Weighted clusters for the spin-1/2 Heisenberg model on the orthorhombic lattice, J = (1, 0.8, 0.2)

Spins 1/2 sit on the infinite orthorhombic lattice (a simple cubic lattice with one coupling for each axis). Its 3D cell has one site (A), and A(1,0,0) is A shifted by (1,0,0) cells. Each cell's three bonds form three symmetry classes:
class 1, J₁ = 1: A–A(1,0,0) (making chains)
class 2, J₂ = 0.8: A–A(0,1,0) (making chains)
class 3, J₃ = 0.2: A–A(0,0,1) (making chains)
H = Σ J Sᵢ·Sⱼ counts each bond once, with ħ = 1. Bound the ground-state energy per site, e.

Bounds are rounded outwards (lower ones down, upper ones up). Unless stated otherwise, gaps and percentages come from the printed numbers.

Let c₁, c₂, c₃ be the means of ⟨S·S⟩ over each class. Then e = c₁ + 0.8 c₂ + 0.2 c₃. Adding angular momenta shows 2c₁ + 2c₂ ≥ −3/2 on a four-arm star (A, A(1,0,0), A(−1,0,0), A(0,1,0), A(0,−1,0)) and 2c₁ + 2c₃ ≥ −3/2 on a four-arm star (A, A(1,0,0), A(−1,0,0), A(0,0,1), A(0,0,−1)). Multiplying by 0.4 and 0.1 and summing gives e ≥ −0.7500.

Any state bounds e from above. These repeat a unit along the given cell vectors, perhaps with commuting or disjoint gates on top, so that interval arithmetic can evaluate them on the infinite lattice.
optimized unit | repeated by | e ≤
two unentangled spins | (1,1,0) (1,0,1) (0,1,1) | −0.5 + 10⁻⁶
two spins with 6 commuting gates exp(−iθSᶻSᶻ), one a bond, in local axes | (1,1,0) (1,0,1) (0,1,1) | −0.6178
one 14-site cluster | (2,1,−1) (1,−1,2) (1,−2,−1) | −0.5961
one 16-site cluster joined by four 4-site gates | (2,2,0) (2,−1,1) (1,−1,−2) | −0.6297

For Anderson's cluster bound, spread one cell's total couplings, 1 for c₁, 0.8 for c₂ and 0.2 for c₃, over the matching terms in a cluster, to make an operator W. Averaged over its symmetry copies, ⟨W⟩ = e in the ground state, so e ≥ λ for its lowest eigenvalue λ. The weights can be tuned, and other terms added with weights that cancel over equivalent places, since neither changes that average. These are six of 49 clusters tried with tuned weights, each the best trade-off of bound and simplicity in its size range, except V, picked as a weaker contrast:
I, A with its six neighbours: A, A(0,0,1), A(0,0,−1), A(0,1,0), A(0,−1,0), A(1,0,0), A(−1,0,0)
II, A with its six neighbours and two further sites: A, A(0,0,1), A(0,0,−1), A(0,1,0), A(0,−1,0), A(1,0,0), A(−1,0,0), A(2,0,0), A(−2,0,0)
III, a class-3 bond with nine of its ten neighbours: A, A(0,0,1), A(−1,0,0), A(−1,0,1), A(1,0,0), A(1,0,1), A(0,1,0), A(0,−1,0), A(0,1,1), A(0,−1,1), A(0,0,−1)
IV, A with its six neighbours and six further sites: A, A(0,0,1), A(0,0,−1), A(0,1,0), A(0,−1,0), A(1,0,0), A(−1,0,0), A(0,2,0), A(0,−2,0), A(1,1,0), A(1,−1,0), A(−1,1,0), A(−1,−1,0)
V, A with its six neighbours and six further sites: A, A(0,0,1), A(0,0,−1), A(0,1,0), A(0,−1,0), A(1,0,0), A(−1,0,0), A(0,0,2), A(0,0,−2), A(0,1,1), A(0,1,−1), A(0,−1,1), A(0,−1,−1)
VI, A with its six neighbours and eight further sites: A, A(0,0,1), A(0,0,−1), A(0,1,0), A(0,−1,0), A(1,0,0), A(−1,0,0), A(0,0,2), A(0,0,−2), A(0,2,0), A(0,−2,0), A(1,1,0), A(1,−1,0), A(−1,1,0), A(−1,−1,0)

The table has certified lower bounds on e, with the number of free weights in brackets. The gap is from a row's best bound to the best trial state's energy, relative to that energy's magnitude, 0.6297.
cluster | sites | bonds by class | equal weights | tuned weights | added pair terms | added four-site terms | gap | seconds
I | 7 | 2+2+2 | −0.7131 | none free | none free | none free | 13% | <0.1
II | 9 | 4+2+2 | −0.8406 | −0.7101 (1) | −0.7089 (2) | none free | 13% | 0.3
III | 11 | 4+4+6 | −0.7363 | −0.7048 (5) | −0.7016 (13) | −0.7015 (113) | 11% | 3
IV | 13 | 6+8+2 | −0.7387 | −0.6986 (3) | −0.6908 (9) | −0.6895 (71) | 9.5% | 9
V | 13 | 2+6+8 | −0.8421 | −0.7113 (3) | −0.7033 (9) | −0.7027 (71) | 12% | 16
VI | 15 | 6+8+4 | −0.7635 | −0.6979 (4) | −0.6863 (11) | not run | 9.0% | 5
On VI, tuned weights close 49% of the gap from −0.7635 and added pair terms 8.7%.

Number the sites of IV from 1 to 13. Each row's terms share its weight evenly.
for | terms | equal weight | mean in a ground state of that W | tuned weight
c₁ | 1–6, 1–7 | 1/3 | −0.356 | 0.66
c₁ | 4–10, 4–12, 5–11, 5–13 | 2/3 | −0.427 | 0.34
c₂ | 1–4, 1–5 | 0.2 | −0.228 | 0.63
c₂ | 4–8, 5–9 | 0.2 | −0.324 | 0.12
c₂ | 6–10, 6–11, 7–12, 7–13 | 0.4 | −0.389 | 0.05
c₃ | 1–2, 1–3 | 0.2 | −0.345 | 0.2
Equal weights let c₂ be −0.389 on 6–10 but −0.228 on the equivalent 1–4. Tuning gives these two terms the weights 0.013 and 0.32, and both means become −0.319 in a mixture of the tuned W's lowest states. For total Sᶻ = 1/2, 3/2, 5/2, 7/2, 9/2, W's lowest levels are −0.6986, −0.6877, −0.6669, −0.6246, −0.5317, and no other sector goes below the least of them. With these rounded weights, interval Cholesky factorization proves W ≥ −0.6986, so e ≥ −0.6986.

That optimum still tells apart operators that the lattice makes equivalent. Added terms equalize the sets (a), (b) and (c) in turn, each the best of up to four tried, using five of the six further free weights.
set | added terms | mean just before its turn | weight
(a) | S·S on 1–8, 1–9 | 0.206 | −0.24
(a) | S·S on 4–5 | 0.194 | 0.08
(a) | S·S on 10–11, 12–13 | 0.226 | 0.16
(b) | S·S on 4–11, 4–13, 5–10, 5–12 | −0.213 | 0.12
(b) | S·S on 6–8, 6–9, 7–8, 7–9 | −0.255 | −0.12
(c) | S·S on 1–10, 1–11, 1–12, 1–13 | 0.229 | −0.34
(c) | S·S on 4–6, 4–7, 5–6, 5–7 | 0.233 | 0.38
(c) | S·S on 8–10, 8–12, 9–11, 9–13 | 0.228 | −0.04
The six earlier weights are now 0.77, 0.23, 0.72, 0.06, 0.02, 0.2. With this rounding, W ≥ −0.6910, so e ≥ −0.6910, a gain of 0.0076. With unrounded weights, the three steps bring 43.7%, 41.6% and 14.7% of the gain. The table's −0.6908 comes from a separate certificate, with all nine free weights tuned to seven decimals.

The best lower bound is the table's entry for VI with added pair terms, whose certificate isn't printed. So −0.6863 ≤ e ≤ −0.6297, which is 0.1297 to 0.1863 below the unentangled state's −0.5. Quantum Monte Carlo on 1000 sites at temperature 1/40 gives an uncertified −0.6364 ± 0.0001, 88% of the way from the lower bound to the upper.
uncertified mean | optimum of cluster VI | best trial state | difference × coefficient in e
c₁ | −0.3897 | −0.3509 | 0.0388
c₂ | −0.3156 | −0.3059 | 0.0078
c₃ | −0.2202 | −0.1704 | 0.0100
The last column adds up to 0.0566, which is cluster VI's gap.

Retuning cluster IV, without added terms, at other values of J₃ gives these bounds, beside its uncertified means:
J₃ | e ≥ | c₁ | c₂ | c₃
−0.4 | −0.7319 | −0.40 | −0.30 | 0.22
−0.2 | −0.6902 | −0.41 | −0.31 | 0.19
0 | −0.6580 | −0.41 | −0.31 | −0.0001
0.4 | −0.7486 | −0.38 | −0.32 | −0.27
0.6 | −0.8056 | −0.37 | −0.32 | −0.30
1 | −0.9357 | −0.34 | −0.31 | −0.35
Used as a trial state at another J₃, the original ground state has energy e + (c₃)(J₃ − 0.2), which can't be below that row's bound. Since e ≤ −0.6297, J₃ = 1 gives c₃ ≥ (−0.9357 + 0.6297)/0.8 ≥ −0.383 and J₃ = 0 gives c₃ ≤ (−0.6580 + 0.6297)/(−0.2) ≤ 0.142.